Is there a gap in a four-state chain with the moves 01 ↔ 23 and 03 ↔ 11?

Each site of an infinite chain has the states |0⟩, |1⟩, |2⟩, |3⟩, and H = Σhᵢ, where hᵢ acts on 2 consecutive sites as P₁ + 3P₂ + P₃, with orthogonal projectors on
P₁: 2|01⟩ − |23⟩
P₂: 3|03⟩ − 2|11⟩
P₃: |10⟩
Bound Δ, the infimum of the positive spectrum over all finite defects and domain walls between zero-energy states.

All bounds are rounded outwards (lower ones down, upper ones up). The percentage width comes from the printed bounds.

The moves conserve the count N(1) − N(2) + 2N(3). Up to period 3, the repeating patterns on which no term acts are 0, 2, 3, 02, 12, 13, 002, 022, 122, 132 and 133.

Upper bounds. H maps a finite defect in such patterns only to other shapes and positions of it, and any positive level among these is at least Δ. A search of thousands of defects for low levels gave these examples:
- …222 333… and …222 01 333… form a closed class, which stays in place. On it 5H = [[1,−2], [−2,4]]. Here there is 1 zero mode, and the next level is 1.
- …000 1 000… and …000 23 000… form a closed class, which stays in place. On it 5H = [[9,−2], [−2,1]]. Here the lowest level is (5 − 2√5)/5 ≤ 0.1056.
- …000 12 333…, …000 232 333…, …000 101 333… and …000 2301 333… form a closed class, which stays in place. On it 5H = [[5,−2,−2,0], [−2,2,0,−2], [−2,0,13,−2], [0,−2,−2,5]]. Here the lowest level is at most 0.0242151, a root of 25x³ − 100x² + 85x − 2.

On 3 sites, h₁+h₂ splits the strings on which it acts into connected classes:
001 023 (and 4 more with this spectrum): [[4,−2], [−2,1]]/5, eigenvalues 0, 1
003 011 231: [[135,−90,0], [−90,112,−26], [0,−26,13]]/65, characteristic polynomial x(65x² − 260x + 147), eigenvalues 0, 0.681, 3.32
010 230 (and 1 more with this spectrum): [[9,−2], [−2,1]]/5, characteristic polynomial 5x² − 10x + 1, eigenvalues (5 − 2√5)/5, (5 + 2√5)/5
030 110: [[27,−18], [−18,25]]/13, characteristic polynomial 13x² − 52x + 27, eigenvalues (26 − 5√13)/13, (26 + 5√13)/13
031 103 111: [[27,0,−18], [0,40,−18], [−18,−18,24]]/13, characteristic polynomial 169x³ − 1183x² + 2040x − 324, eigenvalues 0.176, 2.53, 4.29
032 112 (and 3 more with this spectrum): [[27,−18], [−18,12]]/13, eigenvalues 0, 3
100 (and 3 more with this spectrum): 1

Lower bounds. Let εₘ be the least nonzero level of m consecutive terms with open ends. Terms more than 1 apart commute, so their products are ≥ 0, and ‖h‖ ≤ 3. Squaring the block and adding its translates, as Knabe did, then gives Δ ≥ (mεₘ − 3)/(m − 1), which no length below makes positive. More flexibly, a semidefinite program makes Σᵢⱼhᵢhⱼ/(m − |i − j|) − γΣhᵢ/m + Y⊗1 − 1⊗Y ≥ 0 on the block, where Y acts on the excited states of m − 1 terms, within each class of strings that they connect. Over all translates Y cancels and only distant products are missing, so H² ≥ γH and Δ ≥ γ.
m | largest matrix | εₘ ≥ | in the class of | unknowns in Y | γ | seconds
2 | 3 | 0.1055 | 010 | 3 | fails (≈ −0.83) | 0.02
3 | 5 | 0.0242 | 0101 | 31 | fails (≈ −0.17) | 0.06
4 | 8 | 0.0242 | 00101 | 206 | fails (≈ −0.010) | 0.1
5 | 13 | 0.0242 | 000101 | 1176 | 0.0242150 | 5

What mattered at m = 5. Each version of that inequality is limited by a worst block state (uncertified), whose products at distance 0, 1, … add up to about the best γ, in units of its energy. With Y = 0 it has 6, 27, 30, 32, 5% of its energy on successive terms (averaged over degenerate states), whereas Y forces equal shares.
version | % of its energy in the leading parts of h | products by distance | γ
Y = 0 | P₃: 69, P₁: 19, P₂: 12 | 1.237, −1.667, 0.235, ≈0, ≈0 | none
no products beyond distance 1 | P₃: 51, P₁: 49 | 1.000, −1.320 | none
full | P₃: 60, P₁: 40 | 1.0000, −1.1728, 0.1971, ≈0, ≈0 | 0.0242150

So 0.0242150 ≤ Δ ≤ 0.0242151, a width of under 0.001% of the upper bound.